Building the Kantorovich potential of four atoms on 10 sites of a triangular lattice

A finite lattice model has four atoms, at most one per site. Along two unit vectors at 60°, the sites are A (1,0), B (4,0), C (1,1), D (3,1), E (1,2), F (2,2), G (3,2), H (0,3), J (1,3), K (2,3):

  A     B
   C   D
    E F G
   H J K

The soft-core pair energy 100/(1 + r⁶/8) is rounded to w = 89, 23, 11, 2, 1, 0, 0 at squared distances r² = 1, 3, 4, 7, 9, 12, 13. The mean occupations are ρ = A 0.2, B 0.2, C 0.2, D 0.4, E 0.4, F 0.8, G 0.8, H 0.2, J 0.4, K 0.4. A plan is a mixture of configurations (lists of occupied sites) with these means, and V is the least mean repulsion of any plan. No quantum state with these occupations has less.

The pair energies are
  B  C  D  E  F  G  H  J  K
A 1 89  2 11  2  0  2  1  0
B    2 89  2 11 23  0  1  2
C      11 89 23  2 23 11  2
D         23 89 89  2 11 23
E            89 11 89 89 23
F               89 23 89 89
G                   2 23 89
H                     89 11
J                        89

Given any potential u on the sites, call a configuration's repulsion minus its sum of u its net energy. If c is the lowest of the 210 net energies, averaging gives V ≥ c + Σ u_i ρ_i. Start from the Hartree potential Σ_{j≠i} w_ij ρ_j, rounded: u = A 26, B 65, C 88, D 186, E 172, F 225, G 161, H 101, J 186, K 199. The lowest is CDJK, with c = 147 − 88 − 186 − 186 − 199 = −512, so V ≥ −512 + 662 = 150.

If every lowest configuration has at most k atoms in a set S, but ρ(S) > k, raising u on S by δ gains δ(ρ(S) − k), until a fuller configuration ties. Each step scans many sets for an S with a large gain. It lists the configurations that are lowest, then one that ties with them soonest and its present net energy.
1. S = FG has ρ = 1.6 but gets none from CDJK. CDGJ has 1 there, at 147 − 88 − 186 − 161 − 186 = −474, so δ = 38. Now u = (26, 65, 88, 186, 172, 263, 199, 101, 186, 199), c = −512, V ≥ 210.8.
2. S = ABEFG has ρ = 2.4 but gets at most 1 from CDGJ, CDJK, DFHK. ADEK has 2 there, at 82 − 26 − 186 − 172 − 199 = −501, so δ = 11. Now u = (37, 76, 88, 186, 183, 274, 210, 101, 186, 199), c = −523, V ≥ 226.2.
3. S = ADFG has ρ = 2.2 but gets 2 from ADEK, CDGJ, DFHK. AFGH has 3 there, at 118 − 37 − 274 − 210 − 101 = −504, so δ = 19. Now u = (56, 76, 88, 205, 183, 293, 229, 101, 186, 199), c = −561, V ≥ 230.
4. S = BCEFGK has ρ = 2.8 but gets 2 from ADEK, AFGH, CDGJ, DFHK. AEFG has 3 there, at 202 − 56 − 183 − 293 − 229 = −559, so δ = 2. Now u = (56, 78, 90, 205, 185, 295, 231, 101, 186, 201), c = −565, V ≥ 231.6.
5. S = BGK has ρ = 1.4 but gets 1 from ADEK, AEFG, AFGH, CDGJ, CFGJ, DFHK. BEFG has 2 there, at 225 − 78 − 185 − 295 − 231 = −564, so δ = 1. Now u = (56, 79, 90, 205, 185, 295, 232, 101, 186, 202), c = −566, V ≥ 232.
6. S = ABDFGJK has ρ = 3.2 but gets 3 from ADEK, AEFG, AFGH, BEFG, CDGJ, CFGJ, DEGK, DFHK. AFGJ has 4 there, at 204 − 56 − 295 − 232 − 186 = −565, so δ = 1. Now u = (57, 80, 90, 206, 185, 296, 233, 101, 187, 203), c = −569, V ≥ 232.2.

The lowest configurations can now be mixed into ρ, and such a plan attains the bound:
probability | configuration | repulsion | sum of u
0.2 | AFGJ | 2 + 0 + 1 + 89 + 89 + 23 = 204 | 773
0.2 | BEFG | 2 + 11 + 23 + 89 + 11 + 89 = 225 | 794
0.2 | CFGJ | 23 + 2 + 11 + 89 + 89 + 23 = 237 | 806
0.2 | DEGK | 23 + 89 + 23 + 11 + 23 + 89 = 258 | 827
0.2 | DFHK | 89 + 2 + 23 + 23 + 89 + 11 = 237 | 806
Hence V = 0.2·204 + 0.2·225 + 0.2·237 + 0.2·258 + 0.2·237 = 232.2, which is 99.2 below the mean field, Σ_{i<j} w_ij ρ_i ρ_j = 331.4. Relative to that 99.2, the gap was 83% initially, 22% after step 1, 2.2% after step 3 and 0.20% after step 5.

An error in the potential leaves the bound valid, at this price:
change | a lowest configuration | change in c | change in Σ u_i ρ_i | loss
u_F + 5 | AEFG | −5 | 4 | 1
u_F − 5 | ADEK | 0 | −4 | 4
u_D + 5 | ADEK | −5 | 2 | 3
u_D − 5 | AEFG | 0 | −2 | 2
u_J + 5 | AFGJ | −5 | 2 | 3
u_J − 5 | ADEK | 0 | −2 | 2
u_A + 5 | ADEK | −5 | 1 | 4
u_A − 5 | BEFG | 0 | −1 | 1